Ground-state phase diagram of the Ising model on the simple cubic lattice

The infinite simple cubic lattice consists of the integer points (x, y, z), with metric R² = x² + y² + z². Each site has a spin σ = ±1, and H = Σ J σᵢσⱼ, counting each pair once, with couplings labelled by symmetry class.

class | R² | example | pairs per site
1 | 1 | (0,0,0) to (1,0,0) | 3
2 | 2 | (0,0,0) to (1,1,0) | 6

Bound the ground-state energy per site, E₀, for all real J₁ and J₂.

With spatial averages C = ⟨σᵢσⱼ⟩, the energy per site is E = 3J₁C₁ + 6J₂C₂. An inequality that holds in every state of a small cluster can be averaged over all the cluster's symmetry images. That makes it a linear constraint on these moments in any configuration, periodic or not. Below, a, b, c, … are the values on a cluster's sites, in order, and brackets give the classes of their pairs.

On the right triangle a (0,0,0), b (1,0,0), c (0,1,0) [ab, ac in class 1; bc in 2], ⟨(b+c−a)²⟩ = 3 − 4C₁ + 2C₂ ≥ 1, as the sum is odd, so L₁ = 1 − 2C₁ + C₂ ≥ 0.
On the equilateral triangle a (1,0,0), b (0,1,0), c (0,0,1) [all pairs in class 2], (a+b+c)² ≥ 1 gives L₂ = 1 + 3C₂ ≥ 0.
On the sites of L₁, (a+b+c)² ≥ 1 gives L₃ = 1 + 2C₁ + C₂ ≥ 0.

These, with the obvious 1 − C₂ ≥ 0, enclose a polygon with 4 vertices. As E is linear, its least value at a vertex bounds E₀ from below.

vertex | k with Lₖ = 0 | C₁ | C₂ | E
I | 1 | 1 | 1 | 3J₁ + 6J₂
II | 1, 2 | 1/3 | −1/3 | J₁ − 2J₂
III | 2, 3 | −1/3 | −1/3 | −J₁ − 2J₂
IV | 3 | −1 | 1 | 6J₂ − 3J₁

Periodic structures realize these:
I: σ = +1 everywhere.
II: σ = −1 only where z ≡ 0 mod 2 (2-site cell).
III: σ = −1 only where y + z ≡ 0 mod 2 (2-site cell).
IV: σ = −1 only where x + y + z ≡ 0 mod 2 (2-site cell, rock-salt order).

As all 4 are realized, the bound is always exact. A realized vertex is a ground state wherever no adjacent vertex (in brackets) is lower:
I: J₁ + 4J₂ ≤ 0 (II), J₁ ≤ 0 (IV).
II: J₁ + 4J₂ ≥ 0 (I), J₁ ≤ 0 (III).
III: J₁ ≥ 0 (II), 4J₂ ≥ J₁ (IV).
IV: J₁ ≥ 0 (I), J₁ ≥ 4J₂ (III).

The last table starts from the box in which each moment has its own range, and admits the Lₖ by cluster size. It counts the region's vertices and those that a structure realizes. The searches whose results were kept took 0.9 s.

inequalities | vertices | realized | relative area
none | 4 | 2 | 2.25
up to 3 sites | 4 | 4 | 1.00